12 + 7 unequal charges on the sphere S² with the logarithmic repulsion −ln r

19 classical particles lie on the unit sphere in ℝ³: 12 of kind A with charge q = 1 and 7 of kind B with charge q = 2. A pair at chord distance r has the energy qq′ times −ln r. Enclose the lowest total energy E₀.

Bounds are rounded outwards (lower ones down, upper ones up). Unless stated otherwise, gaps come from the printed bounds.

With t = x·y = 1 − r²/2, two unit charges have f(t) = −½ ln(2 − 2t). The zonal polynomials of S² are P₁ = t, P₂ = (3t² − 1)/2, P₃ = (5t³ − 3t)/2, P₄ = (35t⁴ − 30t² + 3)/8, … By the addition theorem, Σ_ij z_i z_j P_k(t_ij) ≥ 0 for any weights z.

First take z = q. Then any h = Σ c_k P_k ≤ f with c₁, c₂, … ≥ 0 gives E₀ ≥ [676c₀ − 40h(1)]/2, as Σq = 26 and Σq² = 40. That is the Delsarte–Yudin problem for M = 169/10 ≈ 16.9 equal particles. If their low multipoles vanished, a particle's partners would have Σ t^j = M⟨t^j⟩ − 1, with the uniform average ⟨t^j⟩, that is −1, 4.6333, −1, 2.38, −1, 1.4143, … The best h of degree m touches f at the nodes t of their Gauss or Radau rule, with weights w, and proves 20 Σ w f. The table uses the unrounded t and w.
m | t (w) | f(t) | lower bound
1 | −0.063 (15.9) | −0.3771 | −120.0
2 | −1 (3.92), 0.244 (11.98) | −0.6931, −0.2068 | −104.0
3 | −0.614 (7.73), 0.459 (8.17) | −0.5859, −0.03957 | −97.08
4 | −1 (1.67), −0.366 (7.79), 0.546 (6.44) | −0.6931, −0.5026, 0.04833 | −95.17
5 | −0.815 (3.87), −0.157 (6.63), 0.593 (5.4) | −0.6447, −0.4196, 0.1024 | −94.501
6 | −1 (0.5), −0.747 (3.86), −0.121 (6.27), 0.598 (5.27) | −0.6931, −0.6257, −0.4039, 0.1087 | −94.452

A single h touches f at the same t for all pairs, whatever their charges. Instead give pairs of the kinds a and b their own h_ab = c_ab + Σ G_k[a, b] P_k ≤ f. If the matrices G_k are positive semidefinite, each multipole term T_k = ½ Σ_ij q_i q_j G_k[a_i, a_j] P_k(t_ij) is nonnegative, and E is a constant plus Σ_pairs qq′(f − h_ab) + Σ T_k. A certificate of degree 4, checked in interval arithmetic, is
h_AA = −0.23065 + 0.66 P₁ + 0.2799 P₂ + 0.1295 P₃ + 0.0471 P₄
h_AB = −0.23423 + 0.6416 P₁ + 0.2567 P₂ + 0.1051 P₃ + 0.031 P₄
h_BB = −0.23965 + 0.6238 P₁ + 0.2355 P₂ + 0.0857 P₃ + 0.0205 P₄
The G_k pass an exact positivity test, with determinants 5.7×10⁻⁵, 2.2×10⁻⁵, 5.2×10⁻⁵, 4.6×10⁻⁶. The constant is qq′c_ab for each pair, less ½q² Σ_k G_k[a, a] for each particle:
E₀ ≥ 66 × (−0.23065) + 168 × (−0.23423) + 84 × (−0.23965) − 6 × 1.1165 − 14 × 0.9655 = −94.92014.

Semidefinite programs give the best certificates. The middle columns are the dual optimum's nearest shell with at least 0.05 partners, as t (partners), and are uncertified.
degree | A around A | A around B | B around B | lower bound | seconds
1 | −0.018 (11) | −0.06 (12) | −0.104 (6) | −119.9 | 0.07
2 | 0.308 (8.84) | 0.247 (8.52) | 0.183 (4.83) | −103.80 | 0.1
4 | 0.642 (5.05) | 0.545 (4.11) | 0.442 (3.13) | −94.91 | 0.1
5 | 0.711 (3.79) | 0.588 (3.62) | 0.462 (2.82) | −94.133 | 0.3
7 | 0.735 (2.78) | 0.609 (4.03) | 0.457 (2.31) | −93.9414 | 0.3
12 | 0.734 (2.67) | 0.614 (4) | 0.479 (2.03) | −93.9019 | 0.6
20 | 0.734 (2.51) | 0.614 (4.21) | 0.478 (1.87) | −93.9017 | 1.1

The best of 800 numerical descents (point group C2) has its nearest pairs in these ranges (up to four in a row).
pairs | t (partners) | energy of all such pairs
A around A | 0.74 to 0.72 (2.33), 0.65 (0.17), 0.22 to 0.14 (1.33), 0.05 to −0.004 (1.33) | −19.47997
A around B | 0.64 to 0.59 (4.29), 0.09 to −0.13 (4), −0.38 to −0.42 (0.86), −0.62 to −0.8 (1.71) | −43.11427
B around B | 0.49 to 0.47 (1.71), 0.002 (0.29), −0.11 to −0.14 (1.14), −0.26 (0.57) | −31.29050
So −93.9017 ≤ E₀ ≤ −93.8847. Relative to the correlation energy (the 32.46 saved over random positions), the gap is 1.7% with a single h of degree 6, and with matrices 80% at degree 1, 31% at 2, 3.2% at 4, 0.76% at 5, 0.17% at 7, 0.053% at 12 and 0.052% at 20.

From unrounded values, the last gap comes from f − h on AB pairs (28%), T₈ (12%), f − h on AA pairs (12%), T₇ (9%) and other terms, each no larger (39% in all). In the degree-20 certificate, the top eigenvectors of G₁, G₂, …, times the charges, weight a B 1.92, 1.76, 1.52, 1.19, 0.77, 0.21 times as much as an A, against the charge ratio 2.